The saturation field of a spin-½ Heisenberg strip with two sites, one pentagon and one hexagon per cell

Each cell n ∈ ℤ has spins aₙ and bₙ of length ½ (ħ = 1), and

H = H₀ − h Sᶻ_total, with H₀ = Σₙ [aₙ·aₙ₊₁ + aₙ·bₙ₊₁ + bₙ·aₙ₊₂].

Bracket h_sat, the least h at which the polarized state is a ground state.

Upper bounds are rounded up, after adding a tiny safety margin.

The polarized state has ⟨H₀⟩ = 0.75 per cell. A magnon (one spin lowered by a step) of momentum k costs an eigenvalue of h + T, where the Hermitian matrix T has

T_aa = −2 + cos k, T_bb = −1, T_ab = 0.5 (e^(ik) + e^(−2ik)).

With u = cos k, det(h + T) = h² + uh − 3h − 2u³ + 0.5u + 1.5. This is h(h − 2) at k = 0 and (h − 3)(h − 1) at k = π. Over all k, the largest root in h occurs at k ≈ 0.783π. Below it a magnon lowers the energy, so h_sat ≥ h₁ ≈ 3.120059.

For each spin let ν = ½ − Sᶻ and β = S⁺. Then, summing the quadratic form over sites, H = const + β†(h + T)β + V, with

V = Σₙ [ν(aₙ)ν(aₙ₊₁) + ν(aₙ)ν(bₙ₊₁) + ν(bₙ)ν(aₙ₊₂)].

Every part is nonnegative at h₁, so h_sat = h₁ exactly.

For comparison, H is the sum of the translates of

K = (1/2) (a₁·a₂ + a₂·a₃) + a₁·b₂ + b₁·a₃ − h[(1/3) (aᶻ₁ + aᶻ₂ + aᶻ₃) + (1/2) (bᶻ₁ + bᶻ₂)],

whose polarized state lies below all its states with 1, 2, 3 and 4 magnons beyond h ≈ 3.44300, 3.142, 1.980 and 0.773 respectively (no larger number needs more than the highest of these), so h_sat ≤ 3.44301. Adding to K the best terms that cancel between translates gives 3.12006.

With coupling g on bₙ·aₙ₊₂, the cluster a₁…a₄ confirms each h₁ as h_sat to 0.00001:

g | h₁ | reached at
−1 | 1 + √2 ≈ 2.4142 | k = π
0.25 | (13 + √73)/8 ≈ 2.6930 | k = π
0.5 | 2.7827 | k ≈ 0.913π
1.5 | 3.5428 | k ≈ 0.752π
2 | 3.9947 | k ≈ 0.737π
3 | 4.9365 | k ≈ 0.722π